Overlapping pair projectors on a tree of eight sites

Each site has d states, and Pᵢⱼ projects two sites on the pair state (i,j) = Σₖ|kk⟩/√d. Enclose the lowest eigenvalue E₀ of
  (a) H = −3P₁₂ − 4P₂₃ − 3P₃₄ − 2P₄₅ − 4P₄₆ − 2P₆₇ − 2P₆₈, with d = 4
  (b) H = −2P₁₂ − 3P₂₃ − 2P₃₄ − 3P₄₅ − 3P₄₆ − 2P₆₇ − 2P₆₈, with d = 3
  (c) H = −3P₁₂ − P₂₃ − P₃₄ − 4P₄₅ − P₄₆ − 4P₆₇ − 4P₆₈, with d = 5
  (d) H = −3P₁₂ − 4P₂₃ − P₃₄ − P₄₅ − 4P₄₆ − 4P₆₇ − 3P₆₈, with d = 5

Bounds, including intermediate ones, are rounded outwards (lower ones down, upper ones up). Percentages come from the rounded numbers as printed.

(a) Giving each term its own lowest eigenvalue, E₀ ≥ −20. Two projectors that share a site obey PP′P = P/d², so their ranges overlap by 1/d. Divide each bond's coupling into weights w for its two ends. Around one site, Σ wP is then at most the top eigenvalue of the Gram matrix with diagonal w and other entries √(ww′)/d. That matrix is diagonal plus rank one, so a number λ, no less than any w, is at least that eigenvalue if Σ w/(dλ − (d − 1)w) ≤ 1. Split −H into the left sides of
  3P₁₂ + 3P₂₃ ≤ 3.75, as 3/6 + 3/6 = 1
  P₂₃ + P₃₄ ≤ 1.25, as 1/2 + 1/2 = 1
  2P₃₄ + 2P₄₅ + 2P₄₆ ≤ 3, as 2/6 + 2/6 + 2/6 = 1
  2P₄₆ + 2P₆₇ + 2P₆₈ ≤ 3, as 2/6 + 2/6 + 2/6 = 1
So E₀ ≥ −11.

For an upper bound, take a + b + c with a = (1,2)(3,4)(5,7)(6,8), b = (1,2)(3,8)(4,6)(5,7), c = (1,8)(2,3)(4,6)(5,7). Two such products, drawn together, form loops, and overlap by d^(loops − pairs). Pᵢⱼ multiplies that by 1 if i and j are an odd number of steps apart on a loop, by 1/d if an even number, and by 1/d² if on different loops. So
  ⟨a|H|a⟩ = −(8 + 12/16) = −35/4
  ⟨a|b⟩ = 1/4, ⟨a|H|b⟩ = −(1/4)(12 + 8/16) = −25/8
  ⟨a|c⟩ = 1/16, ⟨a|H|c⟩ = −(1/16)(16 + 4/16) = −65/64
  ⟨b|H|b⟩ = −(7 + 13/16) = −125/16
  ⟨b|c⟩ = 1/4, ⟨b|H|c⟩ = −(1/4)(11 + 9/16) = −185/64
  ⟨c|H|c⟩ = −(8 + 12/16) = −35/4
and ⟨H⟩ = [−35/4 + 2·(−25/8) + 2·(−65/64) − 125/16 + 2·(−185/64) − 35/4]/[1 + 2·(1/4) + 2·(1/16) + 1 + 2·(1/4) + 1] = −105/11 ≤ −9.5454.

Hence −11 ≤ E₀ ≤ −9.5454, a gap of 18% of the trial energy's depth below the spectrum's mean (at −5/4).

(b) Term by term, E₀ ≥ −17. Split −H into the left sides of
  2P₁₂ + 3P₂₃ ≤ 3.46, as 2/6.38 + 3/4.38 ≤ 0.9985
  2P₃₄ + 3P₄₅ + (3/2)P₄₆ ≤ 3.81, as 2/7.43 + 3/5.43 + 1.5/8.43 ≤ 0.9997
  (3/2)P₄₆ + 2P₆₇ + 2P₆₈ ≤ 3.09, as 1.5/6.27 + 2/5.27 + 2/5.27 ≤ 0.9983
So E₀ ≥ −10.36.

For an upper bound, take 2a + 2b + c with a = (1,7)(2,3)(4,5)(6,8), b = (1,8)(2,3)(4,5)(6,7), c = (1,7)(2,3)(4,6)(5,8). So
  ⟨a|H|a⟩ = −(8 + 9/9) = −9
  ⟨a|b⟩ = 1/3, ⟨a|H|b⟩ = −(1/3)(10 + 7/9) = −97/27
  ⟨a|c⟩ = 1/3, ⟨a|H|c⟩ = −(1/3)(11 + 6/9) = −35/9
  ⟨b|H|b⟩ = −(8 + 9/9) = −9
  ⟨b|c⟩ = 1/9, ⟨b|H|c⟩ = −(1/9)(13 + 4/9) = −121/81
  ⟨c|H|c⟩ = −(6 + 11/9) = −65/9
and ⟨H⟩ = [4·(−9) + 8·(−97/27) + 4·(−35/9) + 4·(−9) + 4·(−121/81) − 65/9]/[4 + 8·(1/3) + 4·(1/3) + 4 + 4·(1/9) + 1] ≤ −9.6317.

Hence −10.36 ≤ E₀ ≤ −9.6317, a gap of 9.4% of the trial energy's depth below the spectrum's mean (at −17/9). Numerically (uncertified) E₀ ≈ −10.1174, so the upper bound has 67% of the slack.

(c) Term by term, E₀ ≥ −18. Split −H into the left sides of
  3P₁₂ + P₂₃ ≤ 3.06, as 3/3.3 + 1/11.3 ≤ 0.9976
  P₃₄ + 4P₄₅ + P₄₆ ≤ 4.11, as 1/16.55 + 4/4.55 + 1/16.55 ≤ 1.0000
  4P₆₇ + 4P₆₈ ≤ 4.8, as 4/8 + 4/8 = 1
So E₀ ≥ −11.97.

For an upper bound, take a + b with a = (1,2)(3,7)(4,5)(6,8), b = (1,2)(3,8)(4,5)(6,7). So
  ⟨a|H|a⟩ = −(11 + 7/25) = −282/25
  ⟨a|b⟩ = 1/5, ⟨a|H|b⟩ = −(1/5)(15 + 3/25) = −378/125
  ⟨b|H|b⟩ = −(11 + 7/25) = −282/25
and ⟨H⟩ = [−282/25 + 2·(−378/125) − 282/25]/[1 + 2·(1/5) + 1] = −11.92.

Hence −11.97 ≤ E₀ ≤ −11.92, a gap of 0.45% of the trial energy's depth below the spectrum's mean (at −18/25).

(d) Term by term, E₀ ≥ −20. Split −H into the left sides of
  3P₁₂ + 4P₂₃ ≤ 4.36, as 3/9.8 + 4/5.8 ≤ 0.9958
  P₃₄ + P₄₅ + P₄₆ ≤ 1.4, as 1/3 + 1/3 + 1/3 = 1
  3P₄₆ + 4P₆₇ + 3P₆₈ ≤ 4.8, as 3/12 + 4/8 + 3/12 = 1
So E₀ ≥ −10.56.

For an upper bound, take 2a + b + c with a = (1,8)(2,3)(4,5)(6,7), b = (1,8)(2,3)(4,6)(5,7), c = (1,2)(3,8)(4,5)(6,7). So
  ⟨a|H|a⟩ = −(9 + 11/25) = −236/25
  ⟨a|b⟩ = 1/5, ⟨a|H|b⟩ = −(1/5)(13 + 7/25) = −332/125
  ⟨a|c⟩ = 1/5, ⟨a|H|c⟩ = −(1/5)(12 + 8/25) = −308/125
  ⟨b|H|b⟩ = −(8 + 12/25) = −212/25
  ⟨b|c⟩ = 1/25, ⟨b|H|c⟩ = −(1/25)(16 + 4/25) = −404/625
  ⟨c|H|c⟩ = −(8 + 12/25) = −212/25
and ⟨H⟩ = [4·(−236/25) + 4·(−332/125) + 4·(−308/125) − 212/25 + 2·(−404/625) − 212/25]/[4 + 4·(1/5) + 4·(1/5) + 1 + 2·(1/25) + 1] = −9.96.

Hence −10.56 ≤ E₀ ≤ −9.96, a gap of 6.6% of the trial energy's depth below the spectrum's mean (at −4/5).